The quadrupole polarizability of a Coulomb tail with a modified core, in two dimensions

One particle moves in the 2D continuum with H = −½∇² + V and V = −1/(4r) − (5/4)/(r + 2). The positive function ψ = (1 + r/2) exp(−r) solves Hψ = Eψ with E = −1/2, and so is the ground state. For W = r² cos 2φ, bound α = 2⟨Wψ|(H − E)⁻¹|Wψ⟩/⟨ψ|ψ⟩ from both sides, using only averages in ψ. Bounds are rounded outwards. Widths are taken from the printed bounds; other table entries, intermediate steps and diagnostics use unrounded values.

As an exception, percentages come from the printed numbers.

The density ψ² has ⟨r²⟩ = 51/19, ⟨r³⟩ = 129/19, ⟨r⁴⟩ = 795/38, ⟨r⁵⟩ = 1440/19 and ⟨r⁶⟩ = 315. With u = rψ′/ψ, ⟨u²r²⟩ = 525/38, ⟨u²r³⟩ = 990/19 and ⟨u²r⁴⟩ = 8505/38, and by parts ⟨2urᵏ⟩ = −(k + 2)⟨rᵏ⟩. The angular factor Y = cos 2φ has mean square 1/2, and −r²∇²Y = 4Y.

For a trial response Fψ, the energy above E is ½⟨|∇F|²⟩, so Hylleraas's principle reads α ≥ ⟨4FW − |∇F|²⟩. With F = f(r)Y this is (1/2)⟨4fr² − f′² − 4f²/r²⟩. The best multiple of r² gives Kirkwood's α ≥ (1/2)×(795/19)²/(408/19) = 210675/5168 ≈ 40.76. Adding r³ gives the matrix [408/19, 1290/19; 1290/19, 10335/38] and source v = (795/19, 2880/19), so f = 17465r²/19744 + 1661r³/4936 and α ≥ (1/2)×88.0198 ≈ 44.009.

From above, take any flow J that carries the induced charge, −∇·(ψ²J) = 2ψ²W. Then ⟨4FW − |∇F|²⟩ = ⟨|J|² − |J − ∇F|²⟩, so α ≤ ⟨|J|²⟩ (Thomson's principle), with no need for a gap. For J = aY r̂ + br∇Y, any a(r) fixes 4b = 2r³ + ra′ + (1 + 2u)a, and α ≤ (1/2)⟨a² + 4b²⟩. A purely angular flow gives α ≤ (1/2)⟨r⁶⟩ = 315/2 = 157.5. For a = cr, the bound is (1/8)[1260 − 2×(3180/19)c + Bc²], with B = 4×(525/38) − 8×(51/19) = 642/19. At c = 530/107 it is α ≤ 219045/4066 ≈ 53.88. Two terms have B = [642/19, 2025/19; 2025/19, 15735/38] and the source 4v, so a = 18785r/10559 + 10626r²/10559 and α ≤ 8829330/200621 ≈ 44.010.

With n terms on each side (powers 2, 3, 4, 5, … in f, and one lower in a):
n | ms | α ≥ | α ≤ | width/α
1 | 1 | 40.7 | 53.9 | 30%
2 | 2 | 44.00989 | 44.01000 | 0.00025%
3 | 4 | 44.009928 | 44.009946 | 4.1×10⁻⁵%
4 | 8 | 44.0099326 | 44.0099364 | 8.6×10⁻⁶%

Before rounding, the width is exactly ⟨|J − ∇F|²⟩. Kirkwood's value, 210675/5168, is 7.4% too low. Read backwards with the last row, Unsöld's α ≤ 2⟨W²⟩/Δ limits the gap Δ from E to this channel's spectrum to at most 0.4754. The continuum is 1/2 above E, so the channel holds a bound state.